Enclosing the natural occupation numbers of trans-HSNO

HSNO is a chain H–S–N–O with dihedral angle τ (0° is cis), with z pointing from S to N and H in the yz plane on the +y side. It has S–H = 1.35 Å, S–N = 1.91 Å, O–N = 1.17 Å, ∠HSN = 90°, ∠ONS = 116° and τ = 180°. Ĥ is the Coulomb Hamiltonian of 14 electrons (18 more are frozen) in 10 orbitals: 9a′² 10a′² 11a′² 2a″² 12a′² 3a″² 13a′² of Hartree–Fock (RHF) in cc-pVDZ, and the lowest 3 of the 4 virtual combinations closest to the STO-3G space. Its rounded integrals define a finite-basis problem, not the continuum one. Energies are in mEh, with totals counted from E(RHF) = −527.326 Eh. The Fock levels are 9a′ −894 (42% on O), 10a′ −718 (52% on O), 11a′ −695 (49% on N), 2a″ −649 (55% on O), 12a′ −543 (63% on S), 3a″ −398 (94% on S), 13a′ −387 (38% on S), 4a″ 140 (58% on N), 14a′ 209 (51% on S) and 15a′ 394. Percentages are uncertified weights of orbitals on atoms and, below, of vectors in excitations i → a of the RHF determinant (only the largest are listed).

ψ is the lowest of 2528 ¹A′ states (in Cs), and n₁ ≥ … ≥ n₁₀ are the eigenvalues of its spin-summed one-electron density matrix. Given sharp floors L under its energy and β under the next level, bound them from the energies E and occupations of trial states φ: configuration interaction truncated by excitation rank. Bounds are rounded outwards. Widths are taken from the printed bounds; other table entries, intermediate steps and diagnostics use unrounded values.

As an exception, sums of occupations come from their rounded bounds. The margin (±) from Weyl's inequality is rounded up.

The second ¹A′ level (58% 3a″ → 4a″), rounded down, is β = 88. A verified Cholesky factorization of Ĥ − β plus a rank-one term proves that only ψ lies below it (this step needs the whole matrix, and is not timed below). A converged Temple bound gives L ≈ −102.953. By Eckart, the angle between φ and ψ has sin²θ ≤ (E − L)/(β − L). Half of any orbital's occupation is a probability, sin²α, and no measurement separates two states by more than their angle, so α moves by at most θ. By min–max this holds for each n_k.

CISDT lies 4.1275 above L, so θ ≤ arcsin √(4.1275/190.953) ≈ 0.1476. Its n₈ = 0.0930 has α = 0.2173, so ψ's lies between 2 sin²(0.2173 − θ) and 2 sin²(0.2173 + θ), in [0.009, 0.255]. Its n₇ = 1.9272 has α = 1.3789, so ψ's lies between 2 sin²(1.3789 − θ) and 2 sin²(1.3789 + θ), in [1.778, 1.997]. Weyl's inequality with the trace distance gives only n₈ = 0.0930 ± 0.295, which does not even prove it positive. The last column divides by the uncertified true n₈ = 0.102.
φ | dimension | ms to find φ | E − L | θ ≤ | true θ (uncertified) | n₇ of φ | of ψ | n₈ of φ | of ψ | width/n₈
RHF | 1 | <0.1 | 103 | 0.825 | 0.34 | 2 | [0.921, 2] | 0 | [0, 1.079] | 11
CISD | 136 | 1 | 7.96 | 0.206 | 0.084 | 1.9304 | [1.706, 2] | 0.0833 | [0, 0.320] | 3.1
CISDT | 604 | 23 | 4.13 | 0.148 | 0.050 | 1.9272 | [1.778, 1.997] | 0.0930 | [0.009, 0.255] | 2.4
CISDTQ | 1528 | 340 | 0.133 | 0.0265 | 0.0072 | 1.9201 | [1.898, 1.940] | 0.1019 | [0.079, 0.127] | 0.47
CISDTQ5 | 2268 | 1100 | 0.0379 | 0.0141 | 0.0036 | 1.9200 | [1.908, 1.931] | 0.1022 | [0.090, 0.115] | 0.25

With CISDTQ5's θ ≤ 0.0141:
occupation | φ's natural orbital | in φ | α | in ψ
n₁ | 57% 9a′ | 1.9985 | 1.5433 | [1.9965, 1.9997]
n₂ | 58% 11a′ | 1.9950 | 1.5208 | [1.9917, 1.9975]
n₃ | 76% 10a′ | 1.9834 | 1.4797 | [1.977, 1.989]
n₄ | 91% 3a″ | 1.9834 | 1.4796 | [1.977, 1.989]
n₅ | 76% 12a′ | 1.9783 | 1.4664 | [1.972, 1.984]
n₆ | 89% 13a′ | 1.9322 | 1.3857 | [1.921, 1.943]
n₇ | 91% 2a″ | 1.9200 | 1.3695 | [1.908, 1.931]
n₈ | 100% 4a″ | 0.1022 | 0.2281 | [0.090, 0.115]
n₉ | 99% 14a′ | 0.0841 | 0.2066 | [0.073, 0.096]
n₁₀ | 99% 15a′ | 0.0227 | 0.1068 | [0.017, 0.030]

The weak occupations, from n₈ on, add up to [0.180, 0.241], while 14 less the others gives [0.166, 0.257]. Between 0.02 and 1.98, a common rule for choosing active orbitals, lie n₆ to n₉, and n₃, n₄, n₅ and n₁₀ remain undecided. Lowering L by 0.1 would widen n₈ to [0.079, 0.128], by 1 to [0.047, 0.177] and by 10 to [0, 0.384].

Varying S–N, with new orbitals, CISDTQ5 gives:
S–N | E − L | β − L | θ ≤ | n₇ of φ | of ψ | n₈ of φ | of ψ
1.70 Å | 0.0180 | 250 | 0.00850 | 1.9239 (2a″) | [1.917, 1.931] | 0.0968 (4a″) | [0.089, 0.105]
1.91 Å | 0.0379 | 191 | 0.0141 | 1.9200 (2a″) | [1.908, 1.931] | 0.1022 (4a″) | [0.090, 0.115]
2.20 Å | 0.0815 | 126 | 0.0255 | 1.8618 (13a′) | [1.834, 1.887] | 0.1647 (14a′) | [0.137, 0.194]
2.60 Å | 0.152 | 69 | 0.0471 | 1.7458 (13a′) | [1.679, 1.806] | 0.2857 (14a′) | [0.223, 0.355]
3.10 Å | 0.229 | 37 | 0.0793 | 1.5824 (13a′) | [1.446, 1.704] | 0.4482 (14a′) | [0.323, 0.587]